Ground-state energy of a 2:1 mixture of point ions with Z = 1 and 13 in 2 dimensions

Classical point ions of the species P and Q, with charges Z = 1 and 13, fill a plane in the proportions 2:1. The pair energy is Z_i Z_j/r. A rigid background of charge density −1 neutralizes them, so a formula unit takes the area 15. Bound E₀, the infimum of the energy per formula unit P₂Q over all periodic arrangements, with any cell.

Bounds are rounded outwards (lower ones down, upper ones up). Gaps and other differences come from the printed bounds.

Write 1/r = ∫ exp(−τr²) dτ/√(πτ). Each Gaussian is nonnegative and so is its transform, so it contributes at least the larger of 0 and ½[15π/τ − 171], from the mean density and ΣZ² = 171, before the background removes the first term. They cross at τ = (5/57)π. Integrating gives Onsager's smearing bound, E₀ ≥ −2 × 171 × √(5/57) ≥ −101.30.

Neutral crystals can coexist as thick slabs, and their energies add. The table gives Ewald energies per particle. It has the pure crystals and the best compounds tried (overall or for this composition), whose free parameters are tuned within a range.
formula | structure type | if unmixed | change | value, at most
P | triangular | – | – | −1.960515
Q | triangular | – | – | −91.893622
PQ | checkerboard | −46.927069 | −0.18 | −47.108077
P₂Q | centred honeycomb | −31.938217 | −0.25 | −32.188667
P₂Q | double rows (b/a = 2) | −31.938217 | −0.25 | −32.185831
P₂Q | snub square | −31.938217 | 0.15 | −31.786976
P₃Q | centred kagome | −24.443792 | −0.063 | −24.506447
P₄Q | squares in squares | −19.947136 | −0.25 | −20.192580
P₆Q | triangles in triangles | −14.808102 | −0.25 | −15.062088
The lowest combination with the right composition is P₂Q, with E ≤ −96.5660. Here P₂Q is p6mm with a = 4.162, Q at (0, 0), P at (1/3, 2/3).

More generally, replace each pair energy by a smooth h_ij(r) that is no larger. If the matrix of Fourier transforms ĥ_ij(k) is positive semidefinite, the sum of h over all pairs and self-pairs is a sum of squares over k, so keeping k = 0 alone gives E₀ ≥ [Σ n_i n_j ∫(h_ij − v_ij)/15 − Σ n_i h_ii(0)]/2, where n = 2, 1 and v_ij is the true pair energy. A semidefinite program takes h_ij as a Gaussian-smoothed pair energy plus a polynomial in r² times a Gaussian, and interval arithmetic verifies it. Its dual is the relaxed optimum, a set of neighbour shells (uncertified, and counted only above 0.02 neighbours) that no crystal need have. The table has the nearest shell of each kind of pair. Gaps are relative to the size of the upper bound.
method | P around P | Q around P | Q around Q | lower bound | gap | seconds (per Gaussian width)
Gaussians | – | – | – | −101.30 | 4.9% | –
degree 3 | 0.78 at 1.17 | 4.13 at 2.66 | – | −96.842 | 0.29% | 0.3
degree 7 | 0.56 at 1.31 | 3.3 at 2.50 | 4.51 at 3.99 | −96.6475 | 0.084% | 0.5
degree 15 | 0.67 at 1.37 | 3.19 at 2.49 | 3.92 at 3.95 | −96.6290 | 0.065% | 1.1
degree 25 | 0.66 at 1.36 | 3.19 at 2.49 | 3.9 at 3.94 | −96.6285 | 0.065% | 2.5
So −96.6285 ≤ E₀ ≤ −96.5660. For comparison, P₂Q has 3 P around P at 2.40, 3 Q around P at 2.40 and 6 Q around Q at 4.16.

Do the species mix? For one species with Z = 1 at density 1, the same method proves an energy ε of at least −1.9605158 per particle. By scaling, a fully separated state, whatever its crystals, has E ≥ Σ n Z^(3/2) ε ≥ −95.8147, and the pure crystals above give E ≤ −95.8146. The combination above is lower, so mixing saves between 0.7513 and 0.8139 per formula unit.